An electron in a disc with a magnetic field and a Robin wall: Temple and Lehmann bounds

In effective atomic units, H = ½(−i∇ + A)² acts in the 2D continuum region r < 2, with ∂ψ/∂r = ½ψ at r = 2. The vector potential A_φ = 0.25r describes a uniform field B = 0.5. States go as e^(imφ). Enclose E, the second level with m = −2. Levels are counted within that sector.

Bounds, including intermediate ones, are rounded outwards (lower ones down, upper ones up). Gaps and percentages come from the printed numbers.

If E < ρ ≤ E₃, the third level, then (H − E)(H − ρ) ≥ 0. That gives Temple's E ≥ ⟨H⟩ − variance/(ρ − ⟨H⟩) whenever ⟨H⟩ < ρ. Here ½(m/r + A_φ)² = 2/r² − 0.5 + 0.03125r². Since −0.5 + 0.03125r² ≥ −0.5, and the third level without it is at least 12.16, E₃ ≥ 11.66. Rounding down, take ρ = 11.6.

Put r = 2x and write the radial function as r² f(x). On 0 < x < 1,
  Hf = [−x f″ − 5f′ − (4x − x³)f]/(8x).
The measure is x⁵ dx, and f needs f′(1) = −f(1). The first three basis functions are
  f₁ = 3 − x²,  Hf₁ = (7/8)x² − (1/8)x⁴
  f₂ = 5x² − 3x⁴,  Hf₂ = −15/2 + (19/2)x² + (17/8)x⁴ − (3/8)x⁶
  f₃ = 7x⁴ − 5x⁶,  Hf₃ = −28x² + 34x⁴ + (27/8)x⁶ − (5/8)x⁸
i, j | ⟨fᵢ, fⱼ⟩ | ⟨fᵢ, Hfⱼ⟩ | ⟨Hfᵢ, Hfⱼ⟩
1, 1 | 17/20 | 41/192 | 799/13440
1, 2 | 29/40 | 65/336 | 13031/107520
2, 2 | 9/14 | 817/2688 | 51349/53760
1, 3 | 131/210 | 67/384 | 27739/161280
2, 3 | 191/336 | 487/1344 | 542729/322560
3, 3 | 37/72 | 569/1152 | 1514413/443520

The 2×2 secular equation 208768ε² − 1155280ε + 275775 = 0 has roots 0.25001 and 5.2838 (rounded up), so E ≤ 5.2838. Lehmann's vector, which maximizes the Temple bound, is near
  f = 17f₁ − 20f₂ = 51 − 117x² + 60x⁴,
  Hf = 150 − (1401/8)x² − (357/8)x⁴ + (15/2)x⁶,
with ⟨H⟩ = 38635/7312 ≈ 5.2838 and variance 4.435. Subtracting 4.435/6.316 ≈ 0.7022 gives E ≥ 4.581.
The 3×3 secular equation ε³ − 19.698691ε² + 76.234304ε − 17.843033 ≈ 0 has roots 0.25001, 4.9087 and 14.541 (rounded up), so E ≤ 4.9087. Lehmann's vector is near
  f = 9f₁ − 14f₂ + 4f₃ = 27 − 79x² + 70x⁴ − 20x⁶,
  Hf = 105 − (1897/8)x² + (841/8)x⁴ + (75/4)x⁶ − (5/2)x⁸,
with ⟨H⟩ = 161315/32656 ≈ 4.9398 and variance 0.3242. Subtracting 0.3242/6.660 ≈ 0.0487 gives E ≥ 4.8911.

More polynomials close the gap, which is given relative to Δ = E₃ − E ≈ 6.81:
functions | Ritz upper | Temple with Ritz's vector | Lehmann lower | gap/Δ | seconds
2 | 5.29 | 4.58 | 4.58 | 0.10 | 0.002
3 | 4.909 | 4.858 | 4.892 | 0.0025 | 0.004
4 | 4.89645 | 4.89513 | 4.89620 | 3.7e-5 | 0.005
5 | 4.8962874 | 4.8962736 | 4.8962828 | 6.8e-7 | 0.006
7 | 4.896286397356 | 4.896286397149 | 4.896286397261 | 1.4e-11 | 0.007

The lower bound that each floor gives, with three functions (the last is min Hψ/ψ for a polynomial with two nodes):
floor | ρ | Lehmann
potential's minimum | 11.66 | 4.8932
local energy | 11.7 | 4.8934
At ρ = 11.6, raising the lower bound from 4.892 to 4.896286397261 closes 25% of the 3-function gap.

Local-energy bounds on the same level as the outer wall moves:
outer wall's r | lower | upper
1.4 | 10.6049 | 10.6050
1.8 | 6.1752 | 6.1753
2 | 4.8962 | 4.8963
2.6 | 2.6970 | 2.6971